A Delsarte–Yudin test of the axes through a regular simplex with 9 vertices as a ground state of 1/r² on ℝP⁷

N = 9 undirected axes in ℝ⁸ act as classical particles. Two at an angle θ have the distance r = sin θ. The energy E sums 1/r² over all 36 pairs, and E₀ is its minimum. The candidate is the axes through the vectors in ℝ⁹ with 1 entry 8 and 8 entries −1, normalized, in the hyperplane of zero sum.

Bounds are rounded outwards (lower ones down, upper ones up).

Each has squared length 72. Moving j of the positive entries, in C(1, j) C(8, j) ways, lowers the dot product by 81j, so the inner product of the unit vectors is 1 − (9/8)j. For axes these inner products are squared.

With t = cos²θ, a pair has f(t) = 1/(1 − t). The zonal polynomials of ℝP⁷ are P₁ = (8t − 1)/7, P₂ = (40t² − 20t + 1)/21, P₃ = (896t³ − 840t² + 180t − 5)/231, … Decimals are calculated from unrounded values, and then rounded.
t | partners n | f | P₁ | P₂ | P₃
1/64 | 8 | 64/63 | −1/8 | 17/512 | −233/22528
So E/N = ½ Σ n f = 256/63. The candidate's structure factors S_k = 1 + Σ n P_k are S₁ = 0, S₂ = 81/64, S₃ = 2583/2816, so it's a 1-design. Any configuration's S_k are sums of squares, and for h = Σ c_k P_k,
2E/N = 9c₀ − h(1) + Σ n (f − h) + Σ_(k≥1) c_k S_k.
A bound needs h ≤ f and c₁, c₂, … ≥ 0.

Equality needs h to touch f at the candidate's value of t, tangentially. That takes degree 1, which the design's strength covers. At t = 1/64, f = 64/63 and f′ = 4096/3969, so the tangent is h = 640/567 + (512/567) P₁. The slack f − h = (4096/3969)(t − 1/64)²/(1 − t) is nonnegative on [0, 1).

Hence E₀/N ≥ (9c₀ − h(1))/2 = (9 × 640/567 − 128/63)/2. Both slack sums vanish exactly on the candidate, so it is a ground state, and 4.063492 ≤ E₀/N ≤ 4.063493. Newton's products have no negative coefficient on P₁, P₂, …, so the proof works for every f with nonnegative derivatives: the candidate is universally optimal in Cohn and Kumar's sense.